A one-dimensional mixture of two Bose gases and one Fermi gas with contact repulsion

Spinless particles fill an infinite line, with ħ = 1, total density 1 and pair potentials λc δ(x − x′). We bound the ground-state energy per particle, E, at λ = 0.05, 0.2, 1 and 10.

Species | Density | Mass | c with A | c with B | c with C
A (boson) | 0.2 | 1 | 4 | 2 | 0
B (boson) | 0.5 | 2 | 2 | 6 | 1
C (fermion) | 0.3 | 4 | 0 | 1 | –

Bounds on E and e(γ) are rounded outwards (lower ones down, upper ones up). Gaps come from the printed numbers.

A Lieb–Liniger gas of density n, inverse mass μ and coupling g has the energy density μn³e(γ)/2, with γ = g/(μn). Here e rises from γ at weak coupling to π²/3, and is enclosed from its integral equation, at the unrounded γ. The lowest state of any symmetry is bosonic, so this is a lower bound for any set of species that share μ and g. Split H into such pieces, where the μ's of those that hold a species add to at most its 1/mass, and the g's of those that hold a pair to at most its λc. The pieces' energies add to a lower bound. Like fermions never meet, so their coupling counts as ∞.

λ | Piece | n | μ | g | γ | e(γ) ≥ | Energy
0.05 | AB | 0.7 | 0.23 | 0.1 | 0.621 | 0.4380 | 0.01728
0.05 | BC | 0.8 | 0.047 | 0.05 | 1.33 | 0.7908 | 0.00951
0.05 | A | 0.2 | 0.77 | 0.1 | 0.649 | 0.4542 | 0.00140
0.05 | B | 0.5 | 0.223 | 0.15 | 1.35 | 0.7974 | 0.01111
0.05 | C | 0.3 | 0.203 | ∞ | ∞ | 3.289 | 0.00901
So E ≥ 0.0483.
0.2 | AB | 0.7 | 0.23 | 0.4 | 2.48 | 1.207 | 0.04761
0.2 | BC | 0.8 | 0.098 | 0.2 | 2.55 | 1.226 | 0.03076
0.2 | A | 0.2 | 0.77 | 0.4 | 2.60 | 1.240 | 0.00382
0.2 | B | 0.5 | 0.172 | 0.6 | 6.98 | 2.039 | 0.02192
0.2 | C | 0.3 | 0.152 | ∞ | ∞ | 3.289 | 0.00675
So E ≥ 0.1108.
1 | AB | 0.7 | 0.31 | 2 | 9.22 | 2.252 | 0.1197
1 | BC | 0.8 | 0.19 | 1 | 6.58 | 1.992 | 0.0969
1 | A | 0.2 | 0.69 | 2 | 14.5 | 2.551 | 0.0070
1 | C | 0.3 | 0.06 | ∞ | ∞ | 3.289 | 0.0027
So E ≥ 0.226. Unused coupling: BB 3.
10 | AB | 0.7 | 0.25 | 20 | 114 | 3.177 | 0.1362
10 | BC | 0.8 | 0.25 | 10 | 50.0 | 3.042 | 0.1947
10 | A | 0.2 | 0.75 | 20 | 133 | 3.193 | 0.0096
So E ≥ 0.340. Unused coupling: BB 30.

From above, a group of species shares one Lieb–Liniger wavefunction, with μ averaged over its particles and g over its pairs. Groups that overlap are independent, and add the mean field λc n n′ for each two of their species. Separate domains divide the line; n is then the density inside one, and its energy is weighted by its share.

λ | Group | Domain (share) | n | μ | g | γ | e(γ) ≤ | Energy
0.05 | A | 1 (1) | 0.2 | 1 | 0.2 | 1.00 | 0.6393 | 0.00256
0.05 | B | 1 (1) | 0.5 | 0.5 | 0.3 | 1.20 | 0.7334 | 0.02292
0.05 | C | 1 (1) | 0.3 | 0.25 | ∞ | ∞ | 3.290 | 0.01110
Mean field adds 0.01750, so E ≤ 0.0541.
0.2 | A | 1 (1) | 0.2 | 1 | 0.8 | 4.00 | 1.585 | 0.00634
0.2 | B | 1 (1) | 0.5 | 0.5 | 1.2 | 4.80 | 1.736 | 0.05425
0.2 | C | 1 (1) | 0.3 | 0.25 | ∞ | ∞ | 3.290 | 0.01110
Mean field adds 0.07000, so E ≤ 0.1417.
1 | A | 1 (0.39) | 20/39 | 1 | 4 | 7.80 | 2.127 | 0.0559
1 | C | 1 (0.39) | 10/13 | 0.25 | ∞ | ∞ | 3.290 | 0.0730
1 | B | 2 (0.61) | 50/61 | 0.5 | 6 | 14.6 | 2.558 | 0.2148
So E ≤ 0.344.
10 | A | 1 (0.38) | 10/19 | 1 | 40 | 76.0 | 3.124 | 0.0865
10 | C | 1 (0.38) | 15/19 | 0.25 | ∞ | ∞ | 3.290 | 0.0769
10 | B | 2 (0.62) | 25/31 | 0.5 | 60 | 149 | 3.204 | 0.2605
So E ≤ 0.424.

Method | λ = 0.05 | λ = 0.2 | λ = 1 | λ = 10
E ≥, pieces of one species (0.02 s per λ) | 0.0365 | 0.0716 | 0.109 | 0.125
E ≥, pieces of up to two species (0.04 s) | 0.0483 | 0.1108 | 0.226 | 0.340
E ≥, pieces of up to three species (0.04 s) | 0.0483 | 0.1108 | 0.226 | 0.340
E ≤, all independent | 0.0541 | 0.1417 | 0.460 | 3.626
E ≤, one group | 0.8636 | 0.8636 | 0.864 | 0.864
E ≤, all apart | 0.1457 | 0.3117 | 0.584 | 0.771
E ≤, best grouping | 0.0541 | 0.1417 | 0.344 | 0.424
best gap/upper bound | 11% | 22% | 34% | 20%